A particle in a polyiamond of 17 triangles

·· ·· ·· ▲A ▼B ·· ·· ··
▲C ▼D ▲E ▼F ·· ·· ·· ··
▼G ▲H ▼I ▲J ▼K ▲L ▼M ▲N
▲O ▼P ·· ▼Q ·· ·· ·· ··

These equilateral triangles of side 1 are joined along their common edges. Bound the lowest eigenvalue λ₁ of the continuum −∇² with hard walls. Where is the particle?

Bounds are rounded outwards (lower ones down, upper ones up), and the tabulated levels μ are rounded down. Gaps come from the printed bounds.

The area is 17√3/4, so Faber–Krahn gives λ₁ ≥ 2.468. Along the three lattice directions, chord lengths ℓ are at most (4, 4, 3) in I; (4, 4, 2) in H; (4, 3, 2) in E and J. Each chord costs at least π²/ℓ², |∇ψ|² is 2/3 of the three squared derivatives' sum, and no triangle, listed or not, has a smaller Σ1/ℓ² than the first, so λ₁ ≥ (2π²/3)(1/16 + 1/16 + 1/9) ≥ 1.553.

Crouzeix–Raviart functions are linear on each triangle and match only at edge midpoints. Their lowest level μ obeys μu = 16u − 4s, where s sums u over the other edges of an edge's two triangles. By Collatz–Wielandt, the largest s/u for any positive u on the 17 inner edges bounds μ from below:

edge | u | s | s/u ≤
AB | 7 | 19 | 2.715
AF | 19 | 7 + 52 = 59 | 3.106
CD | 25 | 25 + 53 = 78 | 3.120
CG | 25 | 25 + 53 = 78 | 3.120
DE | 53 | 25 + 52 + 89 = 166 | 3.133
EF | 52 | 19 + 53 + 89 = 161 | 3.097
EI | 89 | 53 + 52 + 89 + 85 = 279 | 3.135
GH | 53 | 25 + 89 + 51 = 165 | 3.114
HI | 89 | 89 + 53 + 51 + 85 = 278 | 3.124
HP | 51 | 53 + 89 + 17 = 159 | 3.118
IJ | 85 | 89 + 89 + 46 + 42 = 266 | 3.130
JK | 46 | 85 + 42 + 17 = 144 | 3.131
JQ | 42 | 85 + 46 = 131 | 3.120
KL | 17 | 46 + 7 = 53 | 3.118
LM | 7 | 17 + 3 = 20 | 2.858
MN | 3 | 7 | 2.334
OP | 17 | 51 | 3.000

So μ ≥ 16 − 4×279/89 = 308/89, from EI. Liu's bound 1/λ₁ ≤ 1/μ + (0.1893h)² allows for what such functions miss on triangles of side h. With h = 1 it gives λ₁ ≥ 3.078. From above, take a continuous piecewise linear ψ with these values on the lattice with h = 1/2, where dots lie on the wall:

                 ·   ·   ·
               ·   0   ·
     ·   ·   ·   2   ·
   ·  10  12   7   ·
 ·  10  18  15   ·   ·   ·   ·   ·
   ·  12  15   9   3   1   0   0   ·
     ·   7   ·   3   ·   ·   ·   ·   ·
   ·   2   ·   ·   ·
 ·   ·   ·       ·

With Σψ² = 1468 and Σψψ′ = 2999 over neighbouring pairs, λ₁ ≤ 32(4404 − 2999)/(4404 + 2999) ≤ 6.074. On finer meshes, the same two methods give:

h | edges | μ | lower | upper | gap/upper | time
1/2 | 85 | 4.436 | 4.266 | 6.066 | 30% | 10 ms
1/4 | 374 | 4.821 | 4.769 | 5.408 | 12% | 20 ms
1/8 | 1564 | 4.973 | 4.959 | 5.199 | 4.6% | 50 ms
1/16 | 6392 | 5.0346 | 5.031 | 5.125 | 1.8% | 0.3 s (also bounding λ₂ to λ₅)

Given λ₂ ≥ 10.5 from the last mesh, Lehmann–Goerisch with 2085 quartic functions narrows this to 5.07711 ≤ λ₁ ≤ 5.07752.

From the largest down, the probabilities in the best trial state, and in brackets those of the Crouzeix–Raviart eigenvector at h = 1 (both uncertified), are I 26.0% (28.9%), E 19.0% (16.8%), H 18.9% (16.5%), D 9.4% (4.3%), G 9.3% (4.2%), C 7.5% (1.6%), J 5.4% (14.0%), F 1.6% (3.7%), P 1.6% (3.5%), K 0.6% (3.0%), Q 0.4% (2.2%), A 0.1% (0.5%) and the other five together 0.2% (0.8%).